Local-energy lower bounds in the M = 0⁺ sector of charges −3, −1, +5 with masses 3, 1, 6 in a plane

Particles 1, 2 and 3 have charges −3, −1, +5 and masses 3, 1, 6, and move in a continuous plane, with 1/r potentials. With ħ = 1,
H = p₁²/6 + p₂²/2 + p₃²/12 − 15/r₁ − 5/r₂ + 3/r₁₂,
where r₁ and r₂ are measured from particle 3 and p₃ = −p₁ − p₂.
The M = 0⁺ sector has angular momentum 0 and even parity under reflection. Its continuum starts at E∞ = −900, the 1s energy of the pair (1, 3), whose reduced mass is 2. Bound the bottom E₁ of its spectrum from below without knowing any higher level, with gaps relative to the binding energy B = E∞ − E₁.

Bounds and the final range are rounded outwards (lower ends down, upper ends up). Gaps come from the printed numbers.

Barta's inequality. Take φ = exp(−S), which needn't be normalizable. Writing ψ = φf gives ⟨H⟩ = ∫ |φ|² Σᵢ|∇ᵢf|²/(2mᵢ) + ⟨Hφ/φ⟩, so E₁ is at least the infimum of the local energy Hφ/φ = V + Σᵢ(ΔᵢS − |∇ᵢS|²)/(2mᵢ). The poles of the potential V cancel if S's slope in each distance is exactly that pair's reduced mass times its attraction, divided by ½ (in a plane), here 2 × 15/0.5, (6/7) × 5/0.5 and −0.75 × 3/0.5. That gives S₀ = 60r₁ + (60/7)r₂ − 4.5r₁₂ and, with θᵢ the angle at particle i,
Hφ/φ = −13389/14 + 90 cos θ₁ + (270/7) cos θ₂ − (600/7) cos θ₃.
This is least on a straight line, since a stationary triangle would need all three cosines' coefficients to share a strict sign. With particle 1, 2 or 3 in the middle it is −1093.5, −13869/14 or −10389/14, so E₁ ≥ −1093.5. Dropping the repulsion and p₃² gives −1400, which is worse. From above, 111 Hylleraas terms give E₁ ≤ −907.513, which sets the scale B ≈ 7.513.

Cubic corrections. Take S = S₀ + P/(ℓ² + r₁² + r₂²) with ℓ = 0.03, where the cubic P leaves those slopes unchanged wherever two particles meet. Hφ/φ is concave in P, so the best P solves a convex problem. Its terms were dropped one at a time, always the one least missed on a sample of triangles. The table admits them in the reverse order, and gives the best bound so far:
term added | E₁ ≥ | gap/B
r₂(r₁² − r₁₂²) | −1093.5 | 25
r₁₂² | −1052 | 19
r₁³ | −973.2 | 8.7
[r₁r₂(r₁ + r₂ − r₁₂) + r₁₂(r₁² + r₂²)/2] | −951.6 | 5.9
r₁(r₂² − r₁₂²) | −950 | 5.7
r₁₂³ | −949.6 | 5.6
r₂³ | −939.6 | 4.3
r₂² | −933.7 | 3.5
r₁² | −928.3 | 2.8
r₁₂(r₁² − r₂²) | −927.7 | 2.7
With all the terms, ℓ = 0.009 gives −939.9, ℓ = 0.07 gives −937.8 and ℓ = 0.2 gives −973.6.

Certificates. Clearing denominators turns Hφ/φ − E into a polynomial of degree 11, and its Bernstein coefficients are checked to be nonnegative on boxes of size and shape that cover all triangles, however large. With P's coefficients rounded, which can cost a little,
P = 0.087r₁₂² − 3.9r₁³ − 2.6r₂(r₁² − r₁₂²) proves E₁ ≥ −975.5;
P = 0.128r₁² + 0.0588r₂² + 0.0221r₁₂² − 7.59r₁³ − 2r₂³ − 1.21r₁₂³ − 2.11r₁(r₂² − r₁₂²) − 4.24r₂(r₁² − r₁₂²) + 4.02[r₁r₂(r₁ + r₂ − r₁₂) + r₁₂(r₁² + r₂²)/2] proves E₁ ≥ −928.5. On a few triangles, the local energy of S₀ compares as follows with that for the last P, whose three parts use the unrounded slopes:
r₁, r₂, r₁₂ | Hφ/φ for S₀ | S's three slopes | V | terms linear in S | quadratic term | Hφ/φ
0.01, 0.02, 0.01 | −1094 | 60.2, 8.97, −2.79 | −1450.0 | 1626.6 | −1079.3 | −902.7
0.01, 0.02, 0.03 | −742 | 60.1, 10.4, −1.20 | −1650 | 1774 | −826 | −702
0.01, 0.05, 0.04 | −1094 | 59.8, 6.95, 0.593 | −1525 | 1586 | −985 | −924
0.01, 0.05, 0.06 | −742 | 59.5, 7.10, 1.43 | −1550 | 1528 | −884 | −906
0.02, 0.01, 0.01 | −991 | 57.5, 9.39, −3.09 | −950.0 | 1074.5 | −943.7 | −819.2
0.03, 0.04, 0.05 | −872 | 55.6, 8.97, 0.390 | −565 | 524 | −826 | −867
0.04, 0.05, 0.01 | −1094 | 56.1, 9.08, −3.26 | −175.0 | 257.5 | −957.4 | −874.9
0.05, 0.02, 0.04 | −941 | 52.4, 10.7, −1.08 | −475.0 | 583.4 | −800.8 | −692.4

What holds the cubic bound down at ℓ = 0.03. The dual optimum (uncertified) is a distribution over the triangles where Hφ/φ is least. Each row merges nearby triangles and shows the heaviest:
weight | r₁, r₂, r₁₂
42% | 0.0165, 0.0613, 0.0718
34% | infinitely large, as 0.01 : 1.00 : 1.00
9% | 0.0065, 0.0435, 0.0370 (flat)
7% | infinitely large, as 1.00 : 1.00 : ≈ 0 (flat)
6% | 0.0126, 0.0126, ≈ 0 (flat)
2% | all others

Higher degrees. Take S = S₀ + P/(ℓ² + r₁² + r₂²)ⁿ, with P of degree 2n + 1 and ℓ from a coarse scan:
n | coefficients | ℓ | E₁ ≥ | gap/B | seconds
1 | 10 | 0.03 | −927.7 | 2.7 | 1
2 | 40 | 0.03 | −909.82 | 0.31 | 6
3 | 98 | 0.03 | −908.035 | 0.069 | 60
So −908.035 ≤ E₁ ≤ −907.513. The binding energy lies between 7.513 and 8.035.